Excited levels of a Coulomb-plus-square-root potential for strangeonium, bounded by tangent power laws

In the continuum in three dimensions, H = −2∇² + V(r), in GeV and GeV⁻¹, for two quarks of mass 0.5, with V(r) = −0.35/r + 0.7√r. A level (n,ℓ) has n radial nodes and angular momentum ℓ. Bound (0,5), (1,4), (3,1), (0,6), (4,0), (0,8), (3,4), (6,0) and (8,1), with errors relative to each level's kinetic energy.

Bounds are rounded outwards (lower ones down, upper ones up). Errors and gaps come from the printed numbers.

Here V′ = 0.35/r² + 0.35/√r is positive, and V″ = −0.7/r³ − 0.175/r^(3/2). If V is a convex function of h(r), each tangent c + a h lies below V and bounds every level from below, by min–max. Concavity gives upper bounds. Any contact radius t is valid. The tables round the best t, and give the tangent's a and c, the level in the potential a h, and the bound that results. Errors are measured from the middle of the node count's intervals, in the last table.

For h = −1/r, rV″ + 2V′ = 0.525/√r is positive, so V is convex in h. Then a = 0.35(1 + t^(3/2)) and c = 1.05√t. The Coulomb levels give E ≥ c − 0.125a²/N², with N = n + ℓ + 1. This is best where t³V′ = 0.35(t + t^(5/2)) equals 4N².
level | N | t | a | c | level of a h | lower | error
(0,5) | 6 | 11 | 13.119 | 3.4825 | −0.5976 | 2.884 | 9.4%
(1,4) | 6 | 11 | 13.119 | 3.4825 | −0.5976 | 2.884 | 27%
(3,1) | 5 | 9.5 | 10.598 | 3.2363 | −0.5616 | 2.674 | 68%
(0,6) | 7 | 12.5 | 15.818 | 3.7123 | −0.6383 | 3.074 | 8.0%
(4,0) | 5 | 9.5 | 10.598 | 3.2363 | −0.5616 | 2.674 | 83%
(0,8) | 9 | 15.3 | 21.296 | 4.1071 | −0.6999 | 3.407 | 6.3%
(3,4) | 8 | 13.9 | 18.488 | 3.9147 | −0.6676 | 3.247 | 45%
(6,0) | 7 | 12.5 | 15.818 | 3.7123 | −0.6383 | 3.074 | 86%
(8,1) | 10 | 16.6 | 24.022 | 4.2780 | −0.7213 | 3.556 | 81%

For h = r², rV″ − V′ = −1.05/r² − 0.525/√r is negative, so V is concave in h. Then a = 0.175(1/t³ + 1/t^(3/2)) and c = 0.525(√t − 1/t). The oscillator gives E ≤ c + M√(2a), with M = 4n + 2ℓ + 3. This is best where t³V′ = 0.35(t + t^(5/2)) equals M².
level | M | t | a | c | level of a h | upper | error
(0,5) | 13 | 11.7 | 0.0044821 | 1.7509 | 1.2308 | 2.982 | 6.8%
(1,4) | 15 | 13.2 | 0.0037251 | 1.8676 | 1.2947 | 3.163 | 17%
(3,1) | 17 | 14.6 | 0.0031932 | 1.9701 | 1.3586 | 3.329 | 34%
(0,6) | 15 | 13.2 | 0.0037251 | 1.8676 | 1.2947 | 3.163 | 5.9%
(4,0) | 19 | 15.9 | 0.0028037 | 2.0604 | 1.4228 | 3.484 | 37%
(0,8) | 19 | 15.9 | 0.0028037 | 2.0604 | 1.4228 | 3.484 | 4.6%
(3,4) | 23 | 18.6 | 0.0022088 | 2.2360 | 1.5287 | 3.765 | 26%
(6,0) | 27 | 21 | 0.0018374 | 2.3809 | 1.6367 | 4.018 | 37%
(8,1) | 37 | 27 | 0.00125625 | 2.7085 | 1.8546 | 4.564 | 35%

For h = √r, rV″ + V′/2 = −0.525/r² is negative, so V is concave in h. Then a = 0.7/t^(3/2) + 0.7 and c = −1.05/t. By scaling, E ≤ c + 2ε(0.5a)^(4/5), where ε is a node-count bound for −∇² + √r.
level | ε | t | a | c | level of a h | upper | error
(0,5) | 3.4425 | 11.4 | 0.718186 | −0.09211 | 3.03438 | 2.9423 | 0.21%
(1,4) | 3.5728 | 12.3 | 0.716227 | −0.08537 | 3.14236 | 3.0570 | 0.58%
(3,1) | 3.6474 | 12.8 | 0.71529 | −0.0820 | 3.2046 | 3.123 | 2.0%
(0,6) | 3.6516 | 12.9 | 0.7151082 | −0.081395 | 3.207647 | 3.12626 | 0.15%
(4,0) | 3.7934 | 13.9 | 0.71351 | −0.0755 | 3.3262 | 3.251 | 2.8%
(0,8) | 4.0232 | 15.7 | 0.7112525 | −0.066879 | 3.518817 | 3.45194 | 0.086%
(3,4) | 4.1727 | 16.9 | 0.710076 | −0.06213 | 3.64474 | 3.5827 | 0.70%
(6,0) | 4.3647 | 18.5 | 0.70880 | −0.0568 | 3.8070 | 3.751 | 2.2%
(8,1) | 4.958 | 24 | 0.705954 | −0.04375 | 4.31056 | 4.2669 | 1.1%

A validated node count gives the true levels. They are shown with the gap between the best bounds above, the uncertified kinetic energy and mean radius, and the local power 1 + rV″/V′ there:
level | E between | envelope gap | ⟨T⟩ | ⟨r⟩ | power
(0,5) | 2.94099 and 2.94100 | 9.6% | 0.607 | 11.6 | 0.46
(1,4) | 3.05332 and 3.05333 | 27% | 0.630 | 12.7 | 0.47
(3,1) | 3.1102 and 3.1103 | 70% | 0.646 | 13.6 | 0.47
(0,6) | 3.125280 and 3.125281 | 8.1% | 0.642 | 13.0 | 0.47
(4,0) | 3.2318 and 3.2319 | 86% | 0.673 | 14.8 | 0.47
(0,8) | 3.451334 and 3.451335 | 6.4% | 0.704 | 15.8 | 0.48
(3,4) | 3.57760 and 3.57761 | 46% | 0.731 | 17.7 | 0.48
(6,0) | 3.7343 and 3.7344 | 88% | 0.768 | 19.7 | 0.48
(8,1) | 4.25715 and 4.25716 | 82% | 0.866 | 25.4 | 0.49

Of the eight steps between these levels in order of energy, the envelopes prove (4,0) < (0,8). Convexity in −1/r itself (Baumgartner–Grosse–Martin) puts (1,4) above (0,5) and (4,0) above (3,1), in fact by 0.11 and 0.12. Concavity in r² puts (1,4) below (0,6), in fact by 0.072.